Zero-point energy of HAgF⁻ with the exact kinetic energy

In HAgF⁻, let ρ₁ and ρ₂ be the vectors from the central Ag to H and F, in units of 1.623 and 2.072 Å, and θ the angle between them. Put uᵢ = 1/|ρᵢ|, zᵢ = 1 − uᵢ and d = cos θ + 1. With the commonest isotopes and the centre of mass removed, in cm⁻¹,

H = −6.35∇₁² − 0.2067∇₂² − (0.2447∇₁ + 0.1917∇₂)² + V₁ + V₂ + (6.35u₁² + 0.2067u₂²)(2480d − 510d²) + W,
V₁ = 117000z₁² − 50000z₁³ + 70000z₁⁶,
V₂ = 171000z₂² − 342000z₂³ + 50000000z₂⁶,
W = −130z₁z₂.

The potential was fitted to B3LYP/def2-TZVPPD gradients near equilibrium, except for the sixth powers, which were added to keep each Vᵢ above most of its quadratic term. The rounded numbers define H. Bound the lowest of its levels E₀ ≤ E₁ ≤ … with zero angular momentum. All claims are about this model, not about experiment.

Bounds, including any figure marked "at least", are rounded outwards (lower ones down, upper ones up), and the coefficients of inequalities in the safe direction. Gaps and percentages come from the printed bounds.

Three steps lead to a solvable operator below H. The term with the sum of gradients is the central Ag atom's kinetic energy, which is nonnegative and is dropped. By Sturm's theorem V₁ ≥ 95000z₁² and V₂ ≥ 140000z₂². And completing squares, −130z₁z₂ ≥ −25.1z₁² − 169z₂².

At zero angular momentum ψ depends only on the lengths ρᵢ and on c = cos θ, and on ρ₁ρ₂ψ each −∇ᵢ² acts as −∂²/∂ρᵢ² + uᵢ²L², with L² = −∂_c(1 − c²)∂_c. What is left therefore separates, since both bonds see the same angular operator L² + 2480d − 510d². Its lowest levels λ are at least 69.72 and 208.32, as found in Legendre polynomials with the potential among high degrees replaced by its minimum.

Each bond is then a Kratzer problem k(−∂²/∂ρ² + λu²) + Dz², with levels D(1 − g/n²) for g = D/k and n = v + ½ + √(g + λ + ¼), v = 0, 1, …. For Ag–H, k = 6.35 and D = 95000 − 25.1 = 94974.9, so g ≈ 14956.7 and the lowest has n − √g ≈ 0.785731 and an energy of at least 1208.71. For Ag–F, k = 0.2067 and D = 140000 − 169 = 139831, so g ≈ 676493 and the lowest has n − √g ≈ 0.542534 and an energy of at least 184.28. Adding the two bonds' energies at the same λ, for quanta (v₁, v₂, angular), gives E₀ ≥ 1392.99 from (0, 0, 0), E₁ ≥ 1731.72 from (0, 1, 0), E₂ ≥ 2069.22 from (0, 2, 0) and E₃ ≥ 2275.09 from (0, 0, 1) (100 ms).

That bound on E₀ is 125.6 under the best upper bound below, or 8.3% of E₀. In the best trial state below (uncertified), the central atom's kinetic energy accounts for 25.4 of it, the lowered stretching curves for 95.6 and the cross terms for 0.2; the other 4.4 is gained by relaxing the state.

Now take ρ₁^135.8 exp(−135ρ₁) ρ₂^839.6 exp(−838ρ₂) (1 − cos θ)^70 times a polynomial in ρ₁, ρ₂ and cos θ. All integrals are rational multiples of its norm (2.8 s). The Ritz energy ε is an upper bound, and with E₁ ≥ 1731.72 and the variance σ², Temple's lower bound is ε − σ²/(1731.72 − ε), provided that the denominator is positive.

degree | functions | ε | σ² | Temple's bound | gap/E₀
0 | 1 | 1519.3 | 1378 | 1512.7 | 0.43%
2 | 10 | 1518.9 | 881.2 | 1514.7 | 0.28%
4 | 35 | 1518.591 | 3.005 | 1518.576 | 0.00099%
6 | 84 | 1518.59034 | 0.05195 | 1518.59008 | 1.7×10⁻⁵%
8 | 165 | 1518.59033 | 0.0006343 | 1518.59032 | 6.6×10⁻⁷%

So 1518.59032 ≤ E₀ ≤ 1518.59033 for HAgF⁻. The harmonic frequencies of this H are 1732.1, 468.4, 468.4 and 407.8, and half their sum, 1538.35, is too high by at least 19. The best state has ⟨z₁⟩ = 0.0135, ⟨z₂⟩ = 0.00309 and ⟨d⟩ = 0.014, uncertified.

Gaps and ratios use the printed bounds unless stated. Intermediate decimals and uncertified values are each rounded from full precision, but the half sum and the gain from relaxing use the printed ones. The final lower bound is the row of degree 8.